Hydrogen in a 120° wedge of a ball: Temple and Lehmann bounds

In atomic units, H = −½∇² − 1/r acts in the 3D continuum region r < 8, 0 < φ < 2π/3, with ψ = 0 at r = 8 and ψ = 0 on the flat part of the boundary. The wave function is regular at r = 0. Enclose E, the lowest level with the angular factor (sin θ)^(3/2) sin(3φ/2). Levels are counted within that sector.

Bounds, including intermediate ones, are rounded outwards (lower ones down, upper ones up). Gaps and percentages come from the printed numbers.

If E < ρ ≤ E₂, the second level, then (H − E)(H − ρ) ≥ 0. That gives Temple's E ≥ ⟨H⟩ − variance/(ρ − ⟨H⟩) whenever ⟨H⟩ < ρ. Removing the wall at r = 8 lowers every level, to the Coulomb level n = 3/2 + 2 = 7/2, so E₂ ≥ −1²/(2·3.5²) ≥ −0.04082. A share 0.38 of the kinetic energy holds −1/r above its level n = 5/2, −0.08/0.38. The other 0.62 sees the empty cavity, whose second level exceeds 0.5535, so E₂ ≥ 0.62·0.5535 − 0.08/0.38 ≥ 0.1326. The tangent 1/r ≤ (39/32)/r² + 8/39 turns the empty cavity's Bessel order 2 into 5/4. That function's second positive zero exceeds 7.372, so E₂ ≥ 7.372²/128 − 8/39 ≥ 0.2194. Rounding down, take ρ = 0.21.

The angular factor is an eigenfunction of the angular Laplacian with eigenvalue −15/4. Put r = 8x and write the radial function as r^(3/2) f(x). On 0 < x < 1,
  Hf = [−x f″ − 5f′ − 16f]/(128x).
The measure is x⁵ dx, and f needs f(1) = 0. The first three basis functions are
  f₁ = 1 − x,  Hf₁ = −(11/128)/x + 1/8
  f₂ = x − x²,  Hf₂ = −(5/128)/x − 1/32 + (1/8)x
  f₃ = x² − x³,  Hf₃ = −3/32 + (5/128)x + (1/8)x²
i, j | ⟨fᵢ, fⱼ⟩ | ⟨fᵢ, Hfⱼ⟩ | ⟨Hfᵢ, Hfⱼ⟩
1, 1 | 1/168 | 1/8960 | 151/983040
1, 2 | 1/252 | 1/5376 | 437/2293760
2, 2 | 1/360 | 1/4032 | 111/458752
1, 3 | 1/360 | 13/64512 | 739/3440640
2, 3 | 1/495 | 83/322560 | 575/2064384
3, 3 | 1/660 | 17/63360 | 13507/41287680

Alone, f₁ has ⟨H⟩ = 3/160 ≈ 0.0188 and variance 0.02545. Subtracting 0.02545/0.1912 ≈ 0.1331 gives E ≥ −0.115.
The 2×2 secular equation 5120ε² − 2016ε − 45 = 0 has roots −0.021181 and 0.41494 (rounded up), so E ≤ −0.021181. Lehmann's vector, which maximizes the Temple bound, is near
  f = 4f₁ − 3f₂ = 4 − 7x + 3x²,
  Hf = −(29/128)/x + 19/32 − (3/8)x,
with ⟨H⟩ = −1/56 ≈ −0.01786 and variance 0.0021981. Subtracting 0.0021981/0.22786 ≈ 0.00965 gives E ≥ −0.02751.
The 3×3 secular equation 3670016ε³ − 4988928ε² + 991936ε + 27731 = 0 has roots −0.024805, 0.27452 and 1.1097 (rounded up), so E ≤ −0.024805. Lehmann's vector is near
  f = 7f₁ − 10f₂ + 4f₃ = 7 − 17x + 14x² − 4x³,
  Hf = −(27/128)/x + 13/16 − (35/32)x + ½x²,
with ⟨H⟩ = −691/28448 ≈ −0.024290 and variance 3.450e-4. Subtracting 3.450e-4/0.2343 ≈ 0.001472 gives E ≥ −0.02577.

More polynomials close the gap, which is given relative to Δ = E₂ − E ≈ 0.297:
functions | Ritz upper | Temple with Ritz's vector | Lehmann lower | gap/Δ | seconds
1 | 0.02 | −0.12 | −0.12 | 0.47 | 0.001
2 | −0.0211 | −0.0412 | −0.0275 | 0.022 | 0.002
3 | −0.02480 | −0.02678 | −0.02566 | 0.0029 | 0.003
4 | −0.024974 | −0.025054 | −0.025014 | 1.3e-4 | 0.004
6 | −0.0249785389 | −0.0249785598 | −0.0249785486 | 3.3e-8 | 0.005

The lower bound that each floor gives, with three functions (the last is min Hψ/ψ for a polynomial with one node):
floor | ρ | Lehmann
free atom | −0.04082 | no bound
shared kinetic energy | 0.1326 | −0.026189
inverse-square tangent | 0.2194 | −0.025608
local energy | 0.272 | −0.025214
At ρ = 0.21, raising the lower bound from −0.02566 to −0.0249785486 closes 79% of the 3-function gap.

The sector's lowest level of H + g/r is concave in g, with slope ⟨1/r⟩. Local-energy bounds put it above −0.00007 at g = 0.1, above −0.05044 at g = −0.1 and below −0.02497 at g = 0. The two chords give 0.2490 ≤ ⟨1/r⟩ ≤ 0.2547.